Squares of spin sums for a Heisenberg magnet on a wheel with five spokes

Site i has spin sᵢ and spin vector Sᵢ (ħ = 1). Enclose the lowest eigenvalue E₀ of
  (a) H = −S₁·S₂ − S₁·S₅ + 3S₁·S₆ − S₂·S₃ + 3S₂·S₆ − S₃·S₄ + 3S₃·S₆ − S₄·S₅ + 3S₄·S₆ + 3S₅·S₆, with all spins 3/2
  (b) H = 3S₁·S₂ + S₁·S₅ + 5S₁·S₆ + 3S₂·S₃ + 5S₂·S₆ + S₃·S₄ + 5S₃·S₆ + 3S₄·S₅ + 3S₄·S₆ + 3S₅·S₆, with all spins 7/2

Bounds are rounded outwards (lower ones down, upper ones up). Percentages come from the rounded numbers as printed, and those for product states are rounded up.

(a) Each Sᵢ² is a number, so any diagonal may be added to the matrix of couplings. The diagonal (5, 5, 5, 5, 5, 15) makes it positive semidefinite:
  2H + 5S₁² + 5S₂² + 5S₃² + 5S₄² + 5S₅² + 15S₆² = (1/5)(5S₁ − S₂ − S₅ + 3S₆)² + (1/5)(−S₂ + 5S₃ − S₄ + 3S₆)² + (3/95)(7S₂ + 6S₄ + 6S₅ + 19S₆)² + (29/38)(2S₂ − S₄ − S₅)² + (29/10)(S₄ − S₅)².
So E₀ ≥ −[5·(15/4) + 5·(15/4) + 5·(15/4) + 5·(15/4) + 5·(15/4) + 15·(15/4)]/2 = −75. Not every square can vanish:
  (2S₂ − S₄ − S₅)² ≥ 9. With A = S₂ and B = S₄ + S₅ it equals −2(A + B)² + 6A² + 3B², which is least when A + B, A and B have the spins 7/2, 3/2 and 2.
  (S₄ − S₅)² ≥ 3. With A = S₄ and B = S₅ it equals −(A + B)² + 2A² + 2B², which is least when the spins are 3, 3/2 and 3/2.
This adds [(29/38)·9 + (29/10)·3]/2, and E₀ ≥ −67.2158.

For an upper bound, take coherent spins in a plane, with sites 1 to 6 at 0°, 0°, 0°, 0°, 0°, 180°. Each bond gives its coupling times sᵢsⱼ times a cosine. Leaving out any zeros, ⟨H⟩ = −9/4 − 9/4 + (27/4)·(−1) − 9/4 + (27/4)·(−1) − 9/4 + (27/4)·(−1) − 9/4 + (27/4)·(−1) + (27/4)·(−1) = −45. For classical vectors of lengths sᵢ the same identity gives H ≥ −45, so this is a classical ground state.

To do better, take the state with
  S₁ + S₂ + S₃ + S₄ + S₅ (spin 15/2) and S₆ coupled to spin 6 up, with scalar product −51/4 and ⟨S₁ᶻ⟩ = ⟨S₂ᶻ⟩ = ⟨S₃ᶻ⟩ = ⟨S₄ᶻ⟩ = ⟨S₅ᶻ⟩ = 51/35, ⟨S₆ᶻ⟩ = −9/7
In a group of sites at its largest spin p, Sᵢ acts as sᵢ/p times the group's spin, and an inner bond gives sᵢsⱼ. The moments follow from a rule: if spins p and q are coupled to total spin S with Sᶻ = S, the first has the mean z component [S(S+1) + p(p+1) − q(q+1)]/(2S + 2). This gives ⟨H⟩ = −9/4 − 9/4 + 3·(−51/20) − 9/4 + 3·(−51/20) − 9/4 + 3·(−51/20) − 9/4 + 3·(−51/20) + 3·(−51/20) = −99/2 = −49.5.

Hence −67.2158 ≤ E₀ ≤ −49.5, a gap of 36% of the trial energy's depth below the spectrum's mean (at 0). Numerically (uncertified) E₀ ≈ −49.5000, so the lower bound has all of the slack.

(b) The diagonal (11/2, 7/2, 6, 7/2, 3, 21/2) makes the couplings positive semidefinite:
  2H + (11/2)S₁² + (7/2)S₂² + 6S₃² + (7/2)S₄² + 3S₅² + (21/2)S₆² = (1/3)(S₁ + 3S₄ + 3S₅ + 3S₆)² + (1/2)(−2S₁ + 2S₃ + S₄)² + (1/4)(2S₁ + 3S₂ + 4S₃ + 5S₆)² + (1/20)(6S₁ + 5S₂ + 5S₆)² + (11/30)S₁².
So E₀ ≥ −[(11/2)·(63/4) + (7/2)·(63/4) + 6·(63/4) + (7/2)·(63/4) + 3·(63/4) + (21/2)·(63/4)]/2 = −252. Also
  (S₁ + 3S₄ + 3S₅ + 3S₆)² ≥ 9. With A = S₁ and B = S₄ + S₅ + S₆ it equals 3(A + B)² − 2A² + 6B², which is least when the spins are 3, 7/2 and 1/2.
  (6S₁ + 5S₂ + 5S₆)² ≥ 17. With A = S₁ and B = S₂ + S₆ it equals 30(A + B)² + 6A² − 5B², which is least when the spins are 1/2, 7/2 and 4.
  S₁² ≥ 63/4, as its spin is at least 7/2.
This adds [(1/3)·9 + (1/20)·17 + (11/30)·(63/4)]/2, and E₀ ≥ −3955/16 = −247.1875.

For an upper bound, take coherent spins in a plane, with sites 1 to 6 at 0°, 240°, 0°, 240°, 30°, 150°. Then ⟨H⟩ = (147/4)·(−1/2) + (49/4)·(√3/2) + (245/4)·(−√3/2) + (147/4)·(−1/2) + (49/4)·(−1/2) + (245/4)·(−√3/2) + (147/4)·(−√3/2) + (147/4)·(−1/2) = −245/4 − 147√3/2 ≤ −188.5557. For classical vectors the same identity gives H ≥ −196, so no product state is more than 4.0% deeper.

To do better, take the state with
  S₂ + S₆ (spin 7) and S₁ + S₃ (spin 7) coupled to spin 0, with scalar product −56
  the singlet S₄·S₅ = −63/4
A bond between separate factors of the state gives ⟨Sᵢᶻ⟩⟨Sⱼᶻ⟩. This gives ⟨H⟩ = 3·(−14) + 5·(−14) + 3·(−14) + 5·(49/4) + 5·(−14) + 3·(−63/4) = −210.

Hence −247.1875 ≤ E₀ ≤ −210, a gap of 18% of the trial energy's depth below the spectrum's mean (at 0).